Building Bazley's bound for ¹A₁g, ³E₁u and ³A₁g in BeH₆⁸⁺ (centred hexagon, R = 1.5 bohr)

Two electrons move in the continuum around fixed nuclei: H(1), H(2), H(3), H(4), H(5) and H(6) go round a regular hexagon, at a distance R from Be at its centre, where R = 1.5. In atomic units Ĥ = h₁ + h₂ + 1/r₁₂, with h = −∇²/2 − 4/r_Be − 1/r_H(1) − 1/r_H(2) − 1/r_H(3) − 1/r_H(4) − 1/r_H(5) − 1/r_H(6). Energies omit the nuclear repulsion, 6·1/1.5 + 6·4/1.5 + 6·1/2.598 + 3·1/3 ≈ 23.309. The point group is D6h, with Be at (0, 0, 0) and H(1) at (1.50, 0, 0) and the others placed by symmetry. In each of the sectors ¹A₁g (totally symmetric), ³E₁u (transforming like x) and ³A₁g, the levels are E₀ ≤ E₁ ≤ …, with each multiplet counted once. Which configurations carry the lower bound on E₀?

Bounds are rounded outwards (lower ones down, upper ones up). Gaps and percentages come from the printed numbers.

The states of h below −2.99 are counted by the eigenvalues above 1 of its Birman–Schwinger kernel. Expanding that in 1428 Sturmians, with a bound on the rest, shows that eigenvalue number 17 is at most 0.962, so there are only 16: 4×a₁g + 2×e₁u + 2×a₂u + e₂g + e₁g + b₁u + b₂u. Gaussian orbitals |i⟩ approximate those, and 2×e₁u + e₂g + 2×a₂u + e₁g + 3×a₁g + b₁u more, marked °, allow for correlation. Bounds on their residuals prove h ≥ Σ eᵢ|i⟩⟨i| − 2.99(1 − P), where P projects on all 30. These are the main ones used below, with their radius about the centre of charge, their mean inverse distance from each kind of centre (which shows where they sit) and their e:

orbital | √⟨r²⟩ | ⟨1/r_Be⟩ | ⟨1/r_H(1)⟩ | e
1a₁g | 0.433 | 4.00 | 0.67 | −12.003
1e₁u | 1.21 | 1.06 | 0.71 | −6.126
2a₁g | 1.38 | 1.15 | 0.70 | −5.923
1a₂u | 1.13 | 1.16 | 0.60 | −5.506
1e₂g | 1.6 | 0.71 | 0.71 | −4.587
3a₁g | 1.7 | 0.80 | 0.56 | −3.920
2e₁u | 1.9 | 0.84 | 0.59 | −3.802
4a₁g | 2.3 | 0.71 | 0.47 | −3.361
5a₁g° | 1.7 | 0.96 | 0.59 | −1.986
4e₁u° | 1.5 | 1.79 | 0.61 | −1.730
4a₂u° | 1.4 | 1.89 | 0.59 | −1.203
6a₁g° | 1.5 | 3.66 | 0.60 | −1.116

Without repulsion a configuration has its bare energy, the sum of its e. A state with an electron outside P is only known to lie above −12.003 − 2.99 = −14.993, a ceiling on every bound from these orbitals. Bazley's projection restores part of the repulsion: by Cauchy–Schwarz, 1/r₁₂ is at least the operator that is (Q r₁₂ Q)⁻¹ on a set Q of configurations and 0 elsewhere, so that replacement lowers every level. A bound is set either by an eigenvalue of the matrix inside Q or by something left outside. Q starts from the lowest configuration. Each later step adds the lowest one outside if that holds the bound down, and otherwise the one that gains most at that step. The first few give a certificate: with their bare energies D on a diagonal and a rounded matrix M ≥ Q r₁₂ Q, completing squares in D + M⁻¹ − x leaves as many negative ones as there are eigenvalues below x. That is done with the exact M⁻¹ and shown rounded, without terms under 0.0005, and rounding M and x can leave it a little below the table's row for the same configurations. The conclusions use each table's last row, and not these short certificates.

¹A₁g has 7·8/2 (a₁g⊗a₁g) + 4·5/2 (e₁u⊗e₁u) + 4·5/2 (a₂u⊗a₂u) + 2·3/2 (e₂g⊗e₂g) + 2·3/2 (e₁g⊗e₁g) + 2·3/2 (b₁u⊗b₁u) + 1·2/2 (b₂u⊗b₂u) = 58 configurations. From above, 64 correlated Gaussians give −21.6602, which leaves 2.3458 to recover from bare (1a₁g)².

added to Q | its bare energy | bound set by | E₀ ≥ | recovered
(1a₁g)² | −12.003 − 12.003 = −24.006 | Q's matrix | −22.179 | 77.9%
1a₁g 2a₁g | −12.003 − 5.923 = −17.926 | Q's matrix | −22.113 | 80.7%
1a₁g 6a₁g° | −12.003 − 1.116 = −13.119 | Q's matrix | −22.068 | 82.6%
1a₁g 4a₁g | −12.003 − 3.361 = −15.364 | Q's matrix | −22.012 | 85.0%
1a₁g 3a₁g | −12.003 − 3.920 = −15.923 | Q's matrix | −21.987 | 86.1%
1a₁g 5a₁g° | −12.003 − 1.986 = −13.989 | Q's matrix | −21.977 | 86.5%
1e₁u 4e₁u° | −6.126 − 1.730 = −7.856 | Q's matrix | −21.971 | 86.8%
all 58 |  | Q's matrix | −21.876 | 90.8%

For the first three, with x = −22.071:

rows of M | rows of M⁻¹, to four decimals | diagonal of D + M⁻¹ − x
0.548  −0.174  −0.105 | 1.9569  0.2833  0.2199 | 0.0219
−0.174  1.344  −0.183 | 0.2833  0.8013  0.1507 | 4.9463
−0.105  −0.183  1.170 | 0.2199  0.1507  0.8980 | 9.8500

The quadratic form is about 9.850(v₃ + 0.022v₁ + 0.015v₂)² + 4.944(v₂ + 0.057v₁)² + 0.0011v₁². Outside Q nothing is below 1a₁g 3a₁g at −15.923, so E₀ ≥ −22.071, against the table's −22.068.

³E₁u has 7·4 (a₁g⊗e₁u) + 4·2 (e₁u⊗e₂g) + 4·2 (a₂u⊗e₁g) + 2·2 (e₂g⊗b₁u) + 2·1 (e₂g⊗b₂u) = 50 configurations. From above, 64 correlated Gaussians give −17.2142, which leaves 0.9148 to recover from bare 1a₁g 1e₁u.

added to Q | its bare energy | bound set by | E₀ ≥ | recovered
1a₁g 1e₁u | −12.003 − 6.126 = −18.129 | Q's matrix | −17.318 | 88.7%
1a₁g 2e₁u | −12.003 − 3.802 = −15.805 | Q's matrix | −17.282 | 92.6%
1a₁g 4e₁u° | −12.003 − 1.730 = −13.733 | Q's matrix | −17.268 | 94.1%
1e₁u 2a₁g | −6.126 − 5.923 = −12.049 | Q's matrix | −17.260 | 95.0%
2a₁g 2e₁u | −5.923 − 3.802 = −9.725 | Q's matrix | −17.256 | 95.4%
2a₁g 4e₁u° | −5.923 − 1.730 = −7.653 | Q's matrix | −17.251 | 96.0%
1e₁u 1e₂g | −6.126 − 4.587 = −10.713 | Q's matrix | −17.249 | 96.2%
all 50 |  | Q's matrix | −17.229 | 98.4%

For the first three, with x = −17.27:

rows of M | rows of M⁻¹, to four decimals | diagonal of D + M⁻¹ − x
1.234  −0.363  −0.088 | 0.8869  0.2227  0.1541 | 0.0279
−0.363  1.809  −0.525 | 0.2227  0.6844  0.2995 | 2.1494
−0.088  −0.525  1.265 | 0.1541  0.2995  0.9255 | 4.4625

The quadratic form is about 4.463(v₃ + 0.035v₁ + 0.067v₂)² + 2.129(v₂ + 0.100v₁)² + 0.0014v₁². Outside Q nothing is below the ceiling at −14.993, so E₀ ≥ −17.27, against the table's −17.268.

³A₁g has 7·6/2 (a₁g⊗a₁g) + 4·3/2 (e₁u⊗e₁u) + 4·3/2 (a₂u⊗a₂u) + 2·1/2 (e₂g⊗e₂g) + 2·1/2 (e₁g⊗e₁g) + 2·1/2 (b₁u⊗b₁u) = 36 configurations. From above, 64 correlated Gaussians give −17.1173, which leaves 0.8087 to recover from bare 1a₁g 2a₁g.

added to Q | its bare energy | bound set by | E₀ ≥ | recovered
1a₁g 2a₁g | −12.003 − 5.923 = −17.926 | Q's matrix | −17.197 | 90.1%
1a₁g 4a₁g | −12.003 − 3.361 = −15.364 | Q's matrix | −17.174 | 93.0%
1a₁g 6a₁g° | −12.003 − 1.116 = −13.119 | Q's matrix | −17.152 | 95.7%
1a₁g 3a₁g | −12.003 − 3.920 = −15.923 | Q's matrix | −17.146 | 96.5%
1e₁u 4e₁u° | −6.126 − 1.730 = −7.856 | Q's matrix | −17.140 | 97.2%
1e₁u 2e₁u | −6.126 − 3.802 = −9.928 | Q's matrix | −17.134 | 97.9%
1a₂u 4a₂u° | −5.506 − 1.203 = −6.709 | Q's matrix | −17.132 | 98.2%
all 36 |  | Q's matrix | −17.128 | 98.7%

For the first three, with x = −17.153:

rows of M | rows of M⁻¹, to four decimals | diagonal of D + M⁻¹ − x
1.372  −0.341  −0.156 | 0.7906  0.1667  0.1783 | 0.0176
−0.341  2.204  −0.549 | 0.1667  0.5470  0.2708 | 2.3360
−0.156  −0.549  1.205 | 0.1783  0.2708  0.9763 | 5.0103

The quadratic form is about 5.010(v₃ + 0.036v₁ + 0.054v₂)² + 2.321(v₂ + 0.068v₁)² + 0.0006v₁². Outside Q nothing is below 1a₁g 3a₁g at −15.923, so E₀ ≥ −17.153, against the table's −17.152.

Taking out of the full Q every configuration with an orbital of one symmetry lowers the bounds by:

orbitals | ¹A₁g | ³E₁u | ³A₁g
a₁g | 2.130 (to bare (1a₁g)²) | 0.900 (to bare 1a₁g 1e₁u) | 0.798 (to bare 1a₁g 2a₁g)
e₁u | 0.048 | 0.900 (to bare 1a₁g 1e₁u) | 0.014
a₂u | 0.026 | 0.004 | 0.004
e₂g | under 0.001 | 0.009 | under 0.001
e₁g | 0.001 | 0.004 | under 0.001
b₁u | under 0.001 | 0.001 | under 0.001
b₂u | under 0.001 | 0.001 | unused

The full bounds took 41 s. In the vector that attains each (uncertified), the slack comes from the projected repulsion and from replacing h by e. Those two parts reach from the unrounded bound up to that vector's own true energy, and so need not add up to the gap to the Gaussians' upper bound. That gap is also given relative to the ionization energy (the ion's ground energy, from a separate trial function, less this level's upper bound: −12.001 + 21.660 = 9.659 for ¹A₁g, −12.001 + 17.214 = 5.213 for ³E₁u, −12.001 + 17.117 = 5.116 for ³A₁g).

sector | leading weights | true − projected repulsion | ⟨h₁ + h₂⟩ − bare | gap
¹A₁g | (1a₁g)² 0.989, 1a₁g 2a₁g 0.0066, 1a₁g 6a₁g° 0.0013 | 2.2797 − 2.0524 = 0.2273 | 0.0100 | 0.2158 (2.2%)
³E₁u | 1a₁g 1e₁u 0.986, 1a₁g 2e₁u 0.012, 1a₁g 4e₁u° 0.00091 | 0.8754 − 0.8635 = 0.0119 | 0.0053 | 0.0148 (0.28%)
³A₁g | 1a₁g 2a₁g 0.991, 1a₁g 4a₁g 0.0050, 1a₁g 3a₁g 0.0018 | 0.7825 − 0.7748 = 0.0077 | 0.0072 | 0.0107 (0.21%)